Lower bounds from spin-reflection positivity for an acyclic C₁₀H₁₂ non-Kekulé diradical in the Pariser–Parr–Pople model

The molecule is C₁₀H₁₂, with the SMILES [CH2]C(=C)C(=CC=C)C([CH2])=C. Its 10 carbons, numbered in that order, have one π orbital each, and the nine bonds are 1–2–3, 4–5–6–7, 8–9, 2–4, 4–8 and 8–10. The Hamiltonian is H = −t Σ hᵢⱼ + U Σ nᵢ↑nᵢ↓ + Σ Vᵢⱼ(nᵢ − 1)(nⱼ − 1), where hᵢⱼ = Σσ (c†ᵢσ cⱼσ + h.c.) hops along a bond. Here t = 2.4 eV and U = 11.26 eV. The geometry is idealized as flat, with bonds of 1.4 Å and 120° angles; 1–2–4–5, 8–4–5–6, 2–4–8–9 and 4–5–6–7 are trans. The last sum has each pair of atoms once. At r Å apart, Vᵢⱼ is Ohno's form U/√(1 + (Ur/14.4)²) rounded to 0.01 eV, which at the shortest distances gives 7.59 eV at 1.40 Å, 5.25 eV at 2.425 Å and 4.68 eV at 2.80 Å.

E(M) is the lowest energy of this finite lattice model with 10 π electrons and Sᶻ = M, that is, with total spin at least M. We certify these energies and the spin gap.

Bounds are rounded outwards (lower ones down, upper ones up), unless marked ≈. Differences and percentages come from the printed numbers, and errors marked < are rounded up.

Atoms 1, 3, 4, 6, 9 and 10 form one sublattice, against four in the other, and we start from half the difference, M = 1. Exchange particles and holes for the down spins, with a sign on one sublattice. A state becomes a 210×210 matrix W, indexed by the occupations a of six up electrons and b of six down holes. H acts as L(W) = TW + WT + D∘W, where T is the spinless hopping, ∘ multiplies entries, and D(a, b) = ½Σᵢⱼ Vᵢⱼ(aᵢ − bᵢ)(aⱼ − bⱼ) with Vᵢᵢ = 11.26 eV. Moving one electron from atom 1 to 2 costs D = 11.26 − 7.59 = 3.67 eV. The matrix V has no eigenvalue below 1.76 eV, so the cross term −a·Vb is minus a Gram matrix.

Replacing a Hermitian W by |W| can't raise that term and changes no other, so some lowest state has W₀ ⪰ 0 (Lieb). If W ≻ 0 and L(W) ⪰ eW, then E(1) tr(W₀W) = tr(W₀L(W)) ≥ e tr(W₀W). This matrix form of Barta's bound needs only 210×210 factorizations for 44,100 amplitudes. The Hückel levels are ±5.2534, ±3.3941 (twice), ±1.0964 and 0 (twice) eV. W = 1 has L(W) = 2T, so the lowest six give e ≈ 2×(−13.1380) = −26.2760 eV. The best determinant found gives −17.48114 eV and a converged Lanczos vector −18.56988 eV. Errors below are measured from the latter, as shares of the correlation energy between the two, 1.08874 eV.

The matrix exp(−βT) is a projected spin-density-wave state, and multiplying its entries by exp(−gD), a Jastrow factor, keeps it positive (β and g are in 1/eV). With tr W² = 1 and δ = 10⁻⁷ added to the diagonal, the largest e and the Rayleigh quotient bracket E(1) (a dash is below −100):

β | g = 0 | g = 0.02 | g = 0.05 | g = 0.07 | g = 0.1
0.3 | [−26.2, −16.5] | [−20.6, −16.3] | [−20.2, −15.9] | [−20.4, −15.4] | [−20.8, −14.7]
0.5 | [–, −17.4] | [−60, −17.63] | [−21.6, −17.69] | [−19.44, −17.59] | [−19.9, −17.2]
0.7 | [–, −17.2] | [–, −17.68] | [−33, −18.02] | [−21.4, −18.08] | [−19.8, −17.97]
1.5 | [–, −16.8] | [–, −17.3] | [−55, −18.00] | [−39, −18.24] | [−30, −18.37]
3 | [–, −16.6] | [–, −17.2] | [–, −17.91] | [–, −18.18] | [–, −18.36]
10 | [–, −16.5] | [–, −17.1] | [–, −17.87] | [–, −18.15] | [–, −18.33]

The best lower bound here, at β = 0.5 and g = 0.07, errs by 80%, and the best upper bound, at β = 1.5 and g = 0.1, by 18%. The latter state's own lower bound is worse than that of W = 1. Lanczos vectors grown from W = 1 needn't be positive, so δ is tuned for their lower bounds.

steps | least eigenvalue of W | δ | E(1) ≥ | error | E(1) ≤ | error
4 | −0.04 | 0.1 | −21.39 | 259% | −15.700 | 264%
8 | −0.008 | 0.1 | −19.66 | 100% | −18.135 | 40%
12 | −0.008 | 0.1 | −21.04 | 227% | −18.508 | 5.7%
16 | −0.001 | 0.01 | −19.79 | 112% | −18.5640 | 0.54%
24 | −10⁻⁴ | 0.001 | −18.82 | 23% | −18.56984 | 0.0037%
32 | 10⁻⁶ | 3×10⁻⁵ | −18.589 | 1.8% | −18.56988 | <0.0010%

After 89 Lanczos steps, W's eigenvalues begin 0.916, 0.219, 0.183, 0.167 and 0.132. With δ = 10⁻⁷ it proves −18.56990 ≤ E(1) ≤ −18.56988 eV, in 0.4 s. Other sectors go the same way.

M | size of W | free electrons | E(M) ≥ | E(M) ≤ | E(M) − E(M − 1)
0 | 252 | −26.2760 | −18.5699 | −18.5698 | –
1 | 210 | −26.2760 | −18.5699 | −18.5698 | [−0.0001, 0.0001]
2 | 120 | −24.0832 | −17.1274 | −17.1273 | [1.4424, 1.4426]
3 | 45 | −17.2950 | −12.2630 | −12.2629 | [4.8643, 4.8645]
4 | 10 | −10.5068 | −7.2636 | −7.2635 | [4.9993, 4.9995]
5 | 1 | 0.0000 | 0.0000 | 0.0000 | [7.2635, 7.2636]

So E(1) belongs to a triplet, no state lies more than 0.0001 eV below it, and the lowest state of higher spin is 1.4424 to 1.4426 eV above it, against 2.1928 eV for free electrons.